Proving Temple's hypothesis for ¹Ag, ³B₂u and ³B₃u in H₆⁴⁺ (2 × 3 ladder, R = 2 bohr)

Two electrons move in the continuum around fixed nuclei: H(1), H(2) and H(3) are one row of a square grid of spacing R, and H(4), H(5) and H(6) lie beside them in that order, where R = 2. In atomic units Ĥ = h₁ + h₂ + 1/r₁₂, with h = −∇²/2 − 1/r_H(1) − 1/r_H(2) − 1/r_H(3) − 1/r_H(4) − 1/r_H(5) − 1/r_H(6). Energies omit the nuclear repulsion, 7·1/2 + 4·1/2.8284 + 2·1/4 + 2·1/4.4721 ≈ 5.861. The point group is D2h, with H(1) at (−1.00, −2.00, 0) and H(2) at (−1.00, 0, 0) and the others placed by symmetry. In each of the sectors ¹Ag (totally symmetric), ³B₂u (transforming like y) and ³B₃u (transforming like x), the levels are E₀ ≤ E₁ ≤ …, with each multiplet counted once. How much repulsion must a bound on E₁ keep for Temple's inequality to bound E₀?

Bounds are rounded outwards (lower ones and ρ down, upper ones up). Gaps and widths come from the printed numbers, and the gaps are rounded up.

For a normalized ψ of K symmetrized correlated Gaussians, λ = ⟨Ĥ⟩ is an upper bound and r = (Ĥ − λ)ψ is the residual. If λ < ρ ≤ E₁, then (Ĥ − E₀)(Ĥ − ρ) ≥ 0, which gives Temple's E₀ ≥ λ − ‖r‖²/(ρ − λ). Even with half its kinetic energy, h is certified to stay above −3.6. So with T the electrons' kinetic energy and any s > 0, Ĥ + c ≥ (T + s)/2 for c = 7.2 + s/2. Dividing the product by Ĥ + c discounts the residual's short wavelengths, and gives the weighted bound E₀ ≥ λ − μ(ρ + c)/(ρ − λ) for a certified μ ≥ 2⟨r|(T + s)⁻¹|r⟩. Both norms are rounded up far enough to cover the rounding of λ.

The states of h below −0.787 are counted by the eigenvalues above 1 of its Birman–Schwinger kernel. Expanding that in 1710 Sturmians, with a bound on the rest, shows that eigenvalue number 31 is at most 0.985, so there are only 30: 8×ag + 5×b₂u + 5×b₃u + 3×b₁g + 4×b₁u + 2×b₃g + 2×b₂g + au. Gaussian orbitals |i⟩ approximate those, and b₃u + b₂u + 2×ag + b₃g + b₂g more allow for correlation. Bounds on their residuals prove h ≥ Σ eᵢ|i⟩⟨i| − 0.787(1 − P), where P projects on all 36. These are the main ones used below, with their radius about the centre of charge, their mean inverse distance from each kind of centre (which shows where they sit) and their e:

orbital | √⟨r²⟩ | ⟨1/r_H(1)⟩ | ⟨1/r_H(2)⟩ | e
1ag | 1.55 | 0.47 | 0.81 | −2.9008
1b₂u | 2.21 | 0.58 | 0.48 | −2.4510
1b₃u | 1.89 | 0.45 | 0.79 | −2.3430
2ag | 2.39 | 0.55 | 0.55 | −2.0658
1b₁g | 2.5 | 0.56 | 0.44 | −1.9156
2b₃u | 2.7 | 0.52 | 0.55 | −1.5585
2b₂u | 3.3 | 0.39 | 0.40 | −1.3597
5b₃u | 5.1 | 0.25 | 0.29 | −0.8597
5b₂u | 5.4 | 0.25 | 0.26 | −0.8421

Without repulsion a configuration has its bare energy, the sum of its e. A state with an electron outside P is only known to lie above −2.9008 − 0.787 = −3.6878, a ceiling on every bound from these orbitals. Bazley's projection restores part of the repulsion: by Cauchy–Schwarz, 1/r₁₂ is at least the operator that is (Q r₁₂ Q)⁻¹ on a set Q of configurations and 0 elsewhere, so that replacement lowers every level. A bound is set either by an eigenvalue of the matrix inside Q or by something left outside. Q starts from the lowest two configurations. Each later step adds the lowest one outside if that holds the bound down, and otherwise the one that gains most at that step. The first few give a certificate: with their bare energies D on a diagonal and a rounded matrix M ≥ Q r₁₂ Q, completing squares in D + M⁻¹ − x leaves as many negative ones as there are eigenvalues below x. That is done with the exact M⁻¹ and shown rounded, without terms under 0.0005, and rounding M and x can leave it a little below the table's row for the same configurations. The conclusions use each table's last row, and not these short certificates. Each table also shows how far below λ the two bounds on E₀ fall with that ρ, rounded up.

¹Ag has 10·11/2 (ag⊗ag) + 6·7/2 (b₂u⊗b₂u) + 6·7/2 (b₃u⊗b₃u) + 3·4/2 (b₁g⊗b₁g) + 4·5/2 (b₁u⊗b₁u) + 3·4/2 (b₃g⊗b₃g) + 3·4/2 (b₂g⊗b₂g) + 1·2/2 (au⊗au) = 126 configurations. With K = 128 (59 s), λ = −5.232919, ‖r‖² = 0.0289, s = 1, c = 7.7 and μ = 2.93×10⁻⁵.

added to Q | its bare energy | ρ set by | ρ | ρ − λ | Temple gap | weighted gap
nothing |  | 1ag 2ag | −4.967 | 0.265919 | 0.109 | 0.000302
(1ag)² | −2.9008 − 2.9008 = −5.8016 | 1ag 2ag | −4.967 | 0.265919 | 0.109 | 0.000302
1ag 2ag | −2.9008 − 2.0658 = −4.9666 | (1b₂u)² | −4.902 | 0.330919 | 0.0874 | 0.000248
(1b₂u)² | −2.4510 − 2.4510 = −4.9020 | (1b₃u)² | −4.686 | 0.546919 | 0.0529 | 0.000162
(1b₃u)² | −2.3430 − 2.3430 = −4.6860 | Q's matrix | −4.612 | 0.620919 | 0.0466 | 0.000146
(2ag)² | −2.0658 − 2.0658 = −4.1316 | Q's matrix | −4.602 | 0.630919 | 0.0459 | 0.000144
1b₂u 2b₂u | −2.4510 − 1.3597 = −3.8107 | Q's matrix | −4.595 | 0.637919 | 0.0454 | 0.000143
all 126 |  | Q's matrix | −4.579 | 0.653919 | 0.0442 | 0.000140

Dropping the repulsion already gives ρ > λ. For the first three, with x = −4.613:

rows of M | rows of M⁻¹, to four decimals | diagonal of D + M⁻¹ − x
2.01  −0.47  0.41 | 0.5276  0.0811  −0.0546 | −0.6610
−0.47  2.54  −0.77 | 0.0811  0.4417  0.1088 | 0.0881
0.41  −0.77  2.82 | −0.0546  0.1088  0.3923 | 0.1033

The quadratic form is about −0.661(v₁ − 0.123v₂ + 0.083v₃)² + 0.108(v₃ + 0.948v₂)² + 0.0013v₂². Outside Q nothing is below (1b₃u)² at −4.6860, so E₁ ≥ −4.686.

³B₂u has 10·6 (ag⊗b₂u) + 6·3 (b₃u⊗b₁g) + 4·3 (b₁u⊗b₃g) + 3·1 (b₂g⊗au) = 93 configurations. With K = 128 (64 s), λ = −4.9762471, ‖r‖² = 0.0254, s = 1, c = 7.7 and μ = 2.11×10⁻⁵.

added to Q | its bare energy | ρ set by | ρ | ρ − λ | Temple gap | weighted gap
nothing |  | 1b₂u 2ag | −4.517 | 0.4592471 | 0.0554 | 0.0001463
1ag 1b₂u | −2.9008 − 2.4510 = −5.3518 | 1b₂u 2ag | −4.517 | 0.4592471 | 0.0554 | 0.0001463
1b₂u 2ag | −2.4510 − 2.0658 = −4.5168 | 1ag 2b₂u | −4.261 | 0.7152471 | 0.0356 | 0.0001015
1ag 2b₂u | −2.9008 − 1.3597 = −4.2605 | 1b₃u 1b₁g | −4.259 | 0.7172471 | 0.0355 | 0.0001013
1b₃u 1b₁g | −2.3430 − 1.9156 = −4.2586 | Q's matrix | −4.224 | 0.7522471 | 0.0338 | 0.0000975
2ag 2b₂u | −2.0658 − 1.3597 = −3.4255 | Q's matrix | −4.209 | 0.7672471 | 0.0332 | 0.0000961
2ag 5b₂u | −2.0658 − 0.8421 = −2.9079 | Q's matrix | −4.207 | 0.7692471 | 0.0331 | 0.0000959
all 93 |  | Q's matrix | −4.199 | 0.7772471 | 0.0327 | 0.0000951

Dropping the repulsion already gives ρ > λ. For the first three, with x = −4.225:

rows of M | rows of M⁻¹, to four decimals | diagonal of D + M⁻¹ − x
2.93  −0.75  −0.40 | 0.3645  0.0710  0.0370 | −0.7623
−0.75  3.69  0.31 | 0.0710  0.2869  −0.0181 | −0.0049
−0.40  0.31  3.35 | 0.0370  −0.0181  0.3046 | 0.2691

The quadratic form is about −0.762(v₁ − 0.093v₂ − 0.048v₃)² + 0.271(v₃ − 0.054v₂)² + 0.0010v₂². Outside Q nothing is below 1b₃u 1b₁g at −4.2586, so E₁ ≥ −4.2586.

³B₃u has 10·6 (ag⊗b₃u) + 6·3 (b₂u⊗b₁g) + 4·3 (b₁u⊗b₂g) + 3·1 (b₃g⊗au) = 93 configurations. With K = 128 (66 s), λ = −4.827544, ‖r‖² = 0.0305, s = 1, c = 7.7 and μ = 2.79×10⁻⁵.

added to Q | its bare energy | ρ set by | ρ | ρ − λ | Temple gap | weighted gap
nothing |  | 1ag 2b₃u | −4.460 | 0.367544 | 0.0830 | 0.000246
1ag 1b₃u | −2.9008 − 2.3430 = −5.2438 | 1ag 2b₃u | −4.460 | 0.367544 | 0.0830 | 0.000246
1ag 2b₃u | −2.9008 − 1.5585 = −4.4593 | 1b₃u 2ag | −4.409 | 0.418544 | 0.0729 | 0.000220
1b₃u 2ag | −2.3430 − 2.0658 = −4.4088 | 1b₂u 1b₁g | −4.367 | 0.460544 | 0.0663 | 0.000202
1b₂u 1b₁g | −2.4510 − 1.9156 = −4.3666 | Q's matrix | −4.140 | 0.687544 | 0.0444 | 0.000145
2ag 2b₃u | −2.0658 − 1.5585 = −3.6243 | Q's matrix | −4.136 | 0.691544 | 0.0442 | 0.000144
1ag 5b₃u | −2.9008 − 0.8597 = −3.7605 | Q's matrix | −4.134 | 0.693544 | 0.0440 | 0.000144
all 93 |  | Q's matrix | −4.124 | 0.703544 | 0.0434 | 0.000142

Dropping the repulsion already gives ρ > λ. For the first three, with x = −4.115:

rows of M | rows of M⁻¹, to four decimals | diagonal of D + M⁻¹ − x
2.63  −0.31  −0.28 | 0.3885  0.0388  0.0346 | −0.7403
−0.31  2.88  0.25 | 0.0388  0.3538  −0.0271 | 0.0095
−0.28  0.25  2.86 | 0.0346  −0.0271  0.3554 | 0.0616

The quadratic form is about −0.740(v₁ − 0.052v₂ − 0.047v₃)² + 0.0632(v₃ − 0.400v₂)² + 0.0014v₂². Outside Q nothing is below 1b₂u 1b₁g at −4.3666, so E₁ ≥ −4.3666.

Below, E₀ is enclosed by λ and the smallest gap. Separate Ritz calculations bound E₁ from above. The width of E₀'s enclosure is given relative to the ionization energy (the ion's ground energy, from a separate trial function, less this level's upper bound: −2.899 + 5.232 = 2.333 for ¹Ag, −2.899 + 4.976 = 2.077 for ³B₂u, −2.899 + 4.827 = 1.928 for ³B₃u).

sector | leading configurations of E₀ → E₁ (uncertified) | E₀ | width | E₁ | E₁ − E₀
¹Ag | (1ag)² (93%) → (1b₂u)² (45%) | [−5.233059, −5.232919] | 0.0060% | [−4.579, −4.558] | [0.653, 0.676]
³B₂u | 1ag 1b₂u (98%) → 1b₂u 2ag (96%) | [−4.9763422, −4.9762471] | 0.0046% | [−4.199, −4.184] | [0.777, 0.793]
³B₃u | 1ag 1b₃u (98%) → 1ag 2b₃u (47%) | [−4.827686, −4.827544] | 0.0074% | [−4.124, −4.108] | [0.703, 0.720]

The second Ritz value of ψ's Gaussians, −4.104 in ³B₃u, is above E₁ and would be a false ρ. The lowest triplet is ³B₂u, as the same methods give ³B₃u ≥ −4.827686, ³Ag ≥ −4.5770, ³B₁g ≥ −4.4411 and at least −4.3405 in every other sector.